Choosing moments to bound the energy of as-indacene in the Hubbard model

The molecule is C₁₂H₈, with the SMILES C1=CC2=CC=C3C=CC=C3C2=C1. Its 12 carbons, numbered in that order, have one π orbital each, and the 14 bonds are 1–2–…–12, 1–12, 3–11 and 6–10. The Hamiltonian is H = −t Σ hᵢⱼ + U Σ nᵢ↑nᵢ↓, where hᵢⱼ = Σσ (c†ᵢσ cⱼσ + h.c.) hops along a bond. Here t = 1 and U = 8, so energies are in units of t.

E₀ is the lowest energy of this finite lattice model with 12 π electrons. Which of 11 families of constraints raise a lower bound on it most?

Bounds are rounded outwards (lower ones down, upper ones up), and in the table of candidates, shares between 1.5% and 2% are rounded down. Unless stated otherwise, gaps and percentages come from the printed numbers.

The Hückel levels are −2.461, −1.938, −1.414, −1, −0.832, −0.305, −0.239, 1, 1.414, 1.700, 1.756 and 2.319, so 12 free electrons close a shell below a gap of 0.066, at a total of −15.90. With the interaction, the best determinant found, which breaks spin symmetry with |n↑ − n↓| up to 0.94, gives E₀ ≤ −2.984, and a Lanczos vector of spin 0 over 853,776 determinants gives E₀ ≤ −4.202. Their difference, 1.218, serves as the correlation energy.

A ground state makes the matrix ⟨A†B⟩ positive semidefinite for A, B in any list of operators, and has ⟨A†(Σnᵢ − 12)⟩ = 0, so the least ⟨H⟩ under these conditions is a lower bound. The first list has 1, cᵢσ, nᵢ, nᵢ↑nᵢ↓, cᵢ↑cᵢ↓, the spins Sᵢ and their adjoints. Averaging over spin rotations and the symmetry (1↔8, 2↔7, 3↔6, 4↔5, 9↔12, 10↔11) leaves 258 unknown moments, and the bound is −15.818. No state has the optimal moments found. They make atom 3 empty, single and double with probabilities p₀ = 0.000, p₁ = 1.000 and p₂ = 0.000, for which Cauchy–Schwarz limits √(⟨h₂₃⟩² + ⟨h₃₄⟩² + ⟨h₃,₁₁⟩²) to √(8p₁)(√p₀ + √p₂) = 0.00, yet they have √(0.982² + 1.232² + 0.888²) = 1.81.

At atom 3 the equations of motion are
  [c₃↑, H] = −c₂↑ − c₄↑ − c₁₁↑ + 8n₃↓c₃↑,
  [n₃↓c₃↑, H] = 8n₃↓c₃↑ − (n₃↓c₂↑ − S⁻₃c₂↓ + c†₂↓c₃↑c₃↓) − (n₃↓c₄↑ − S⁻₃c₄↓ + c†₄↓c₃↑c₃↓) − (n₃↓c₁₁↑ − S⁻₃c₁₁↓ + c†₁₁↓c₃↑c₃↓).
They suggest some of these 11 candidates, each taken together with adjoints, spin-rotated images and i ↔ j:
- Hubbard operators: nᵢ↓cᵢ↑ on the 12 atoms
- bond hops: c†ᵢσ cⱼσ′ on the 14 bonds
- bond pairs: cᵢσ cⱼσ′ on the 14 bonds
- spin-dressed electrons: Sᶻᵢcⱼ↑ + S⁻ᵢcⱼ↓ on the 14 bonds
- pair-dressed holes: c†ⱼ↓cᵢ↑cᵢ↓ on the 14 bonds
- spin twists: Sᵢ×Sⱼ on the 14 bonds
- distant spin dressings: Sᶻᵢcₖ↑ + S⁻ᵢcₖ↓ on the 20 pairs i, k two bonds apart
- distant hops: c†ᵢσ cₖσ′ on the 20 pairs i, k two bonds apart
- two-site density matrices: ρ ⪰ 0 on the 14 bonds
- three-site density matrices: ρ ⪰ 0 on the 20 connected triples
- stationarity conditions: ⟨[H, A†B]⟩ = 0, true of any eigenstate, for A and B of the form cᵢ↑ or nᵢ↓cᵢ↑

Each round tries every candidate left. The table gives the share of the remaining gap that it closes, and the best is kept. A row ends when its family is kept. Nothing tried in round 4 reaches 2%, so we stop there. Figures for sets whose bounds aren't printed use unrounded values.

candidate | round 1 | round 2 | round 3 | round 4
Hubbard operators | 86%
bond hops | 80% | 0% | 8% | 0.3%
bond pairs | 68% | 0% | 0% | 0%
spin-dressed electrons | 0% | 55%
pair-dressed holes | 56% | 4% | 1% | 1%
spin twists | 0% | 0% | 20% | 1%
distant spin dressings | 0% | 18% | 41%
distant hops | 1.5% | 0% | 17% | <0.1%
two-site density matrices | 45% | 0% | <0.1% | <0.1%
three-site density matrices | 82% | 24% | 18% | 1.9%
stationarity conditions | 0% | <0.1% | 0.1% | 0.3%

round | added | moments | largest block | seconds for the kept set | E₀ ≥ | gap/correlation energy
1 | Hubbard operators | 360 | 12 | 0.1 | −5.878 | 138%
2 | spin-dressed electrons | 818 | 26 | 1.0 | −4.961 | 62%
3 | distant spin dressings | 1985 | 46 | 8.1 | −4.649 | 37%

The spin-dressed electrons work together with the Hubbard operators: they raise the bound by under 0.001 in round 1, but by 0.917 in round 2. Once the Hubbard operators are in, the gain from three-site density matrices falls from 9.494 to 0.406. Leaving one family out of the final set multiplies its gap by 26 (Hubbard operators), 3.1 (spin-dressed electrons) and 1.70 (distant spin dressings).

Here are some uncertified moments of the optima found, beside the symmetry-averaged trial state's. Spin correlations are left out where the energy needn't fix them yet.

moment | round 1 | round 2 | round 3 | trial state
⟨n₁⟩ | 1.000 | 1.000 | 0.999 | 1.000
⟨n₂⟩ | 1.000 | 1.000 | 1.000 | 1.001
⟨n₃⟩ | 1.000 | 1.000 | 1.000 | 0.999
⟨n₁₀⟩ | 1.000 | 1.000 | 1.000 | 0.999
⟨n₁↑n₁↓⟩ | 0.042 | 0.039 | 0.038 | 0.037
⟨n₂↑n₂↓⟩ | 0.040 | 0.038 | 0.037 | 0.035
⟨n₃↑n₃↓⟩ | 0.055 | 0.052 | 0.050 | 0.046
⟨n₄↑n₄↓⟩ | 0.040 | 0.040 | 0.042 | 0.038
⟨n₉↑n₉↓⟩ | 0.040 | 0.039 | 0.038 | 0.035
⟨n₁₀↑n₁₀↓⟩ | 0.053 | 0.052 | 0.051 | 0.047
⟨h₁₂⟩ | 0.767 | 0.684 | 0.659 | 0.631
⟨h₁,₁₂⟩ | 0.767 | 0.675 | 0.641 | 0.602
⟨h₂₃⟩ | 0.716 | 0.638 | 0.609 | 0.531
⟨h₃₄⟩ | 0.721 | 0.674 | 0.653 | 0.669
⟨h₃,₁₁⟩ | 0.675 | 0.551 | 0.492 | 0.384
⟨h₄₅⟩ | 0.778 | 0.725 | 0.729 | 0.606
⟨h₉,₁₀⟩ | 0.720 | 0.653 | 0.632 | 0.554
⟨S₁·S₂⟩ | – | −0.460 | −0.430 | −0.409
⟨S₁·S₁₂⟩ | – | −0.450 | −0.411 | −0.379
⟨S₂·S₃⟩ | – | −0.409 | −0.365 | −0.298
⟨S₃·S₄⟩ | – | −0.454 | −0.379 | −0.432
⟨S₃·S₁₁⟩ | – | −0.295 | −0.200 | −0.134
⟨S₄·S₅⟩ | – | −0.510 | −0.451 | −0.373

With the multipliers checked in interval arithmetic, the families kept give −4.649 ≤ E₀ ≤ −4.202. For other values of U, here is the bracket with the first list and Hubbard operators, and the share of it that one more family closes.

U | 1 | 2 | 4 | 16
E₀ ≤ | −13.121 | −10.802 | −7.424 | −2.182
E₀ ≥ | −13.572 | −11.733 | −9.005 | −3.315
bond hops | 0% | 0% | 0% | 0%
bond pairs | 0% | 0% | 0% | 0%
spin-dressed electrons | 54% | 54% | 52% | 60%
pair-dressed holes | 5% | 5% | 5% | 2%
spin twists | 0% | 0% | 0% | 0%
distant spin dressings | 41% | 34% | 26% | 10%
distant hops | 0% | 0% | 0% | 0%
two-site density matrices | 0% | 0% | 0% | 0%
three-site density matrices | 8% | 13% | 18% | 32%
stationarity conditions | 0% | 0% | 0% | 0%